A particle in a convex quadrilateral

The vertices are A(0, 0), B(1, 0), C(4, 1) and D(0, 1). Bound the lowest eigenvalue λ of the continuum −∇² with hard walls.

Bounds are rounded outwards (lower ones down, upper ones up), and mean energies are rounded up. Gaps and errors come from the printed bounds.

Each side has a linear function d that vanishes on it, and a point's distance from it is d/|∇d|.

side | function | length | value at (1/2, 1/2) | length/distance
AB | d₁ = y | 1 | 1/2 | 2
BC | d₂ = 3y + 1 − x | √10 | 2 | 5
CD | d₃ = 1 − y | 4 | 1/2 | 8
DA | d₄ = x | 1 | 1/2 | 2

The area is S = 2.5, the perimeter P = 9.1623, and the last column adds up to Q = 17.000. As d₁ + d₃ = 1, the inradius is R ≤ 1/(1 + 1) ≤ 0.5000. With j = 2.4048255… the first zero of J₀, the classical inequalities for convex regions give:

name | inequality | bound
Hersch | λ ≥ (π/2R)² | 9.869
Makai | λ ≥ (πP/4S)² | 8.285
Faber–Krahn | λ ≥ πj²/S | 7.267
Pólya–Szegő | λ ≤ j²Q/2S | 19.67
Pólya | λ ≤ (πP/2S)² | 33.15

Next, |∇ψ|² = (1/10)(∂xψ + 3∂yψ)² + (1/10)(3∂xψ − ∂yψ)². The longest chords in these directions are (1/3)×(1, 3) (between B and (4/3, 1)) and (2/3)×(3, −1) (between D and (2, 1/3)). On a chord t×v, the squared derivative along v costs at least π²/t², so λ ≥ π²(9/10 + 9/40) ≥ 11.10.

Barta's bound is the infimum of −∇²φ/φ for a positive φ. With φ = d₁^0.6 d₂^0.4 d₃ d₄^0.7 that ratio is

0.24/d₁² + 2.4/d₂² + 0.21/d₄² − 1.44/(d₁d₂) + 1.2/(d₁d₃) + 2.4/(d₂d₃) + 0.56/(d₂d₄).

Exact Bernstein coefficients on 17 triangles show it to be at least 8.42. At (0.7, 0.5), where d = (0.5, 1.8, 0.5, 0.7), it is 8.440. This bound is below Hersch's.

Crouzeix–Raviart elements prove λ₂ ≥ 20.7, so Temple's bound is mean − variance/(20.7 − mean). The trial states are d₁d₂d₃d₄ times a polynomial. The mean energy and variance below belong to the polynomial that is best for Temple, and Rayleigh's upper bound has its own.

degree | terms | mean | variance | Temple | Rayleigh | gap/Rayleigh | time
0 | 1 | 23.45 | 744 | no bound | 23.45 | – | 6 ms
1 | 3 | 15.86 | 107 | no bound | 15.20 | – | 7 ms
2 | 6 | 14.256 | 63.96 | 4.33 | 13.89 | 69% | 9 ms
4 | 15 | 13.94 | 51.2 | 6.36 | 13.48 | 53% | 10 ms
6 | 28 | 13.85 | 41.2 | 7.83 | 13.38 | 41% | 20 ms
8 | 45 | 13.82 | 35.0 | 8.73 | 13.346 | 35% | 40 ms

Lehmann–Goerisch with 501 quintic finite-element functions gives 13.32211 ≤ λ ≤ 13.32213. Measured from the latter, Temple's error at degree 8 is about 190 times Rayleigh's. At B, with 161.6°, ψ grows as r^1.11, but these polynomials as r².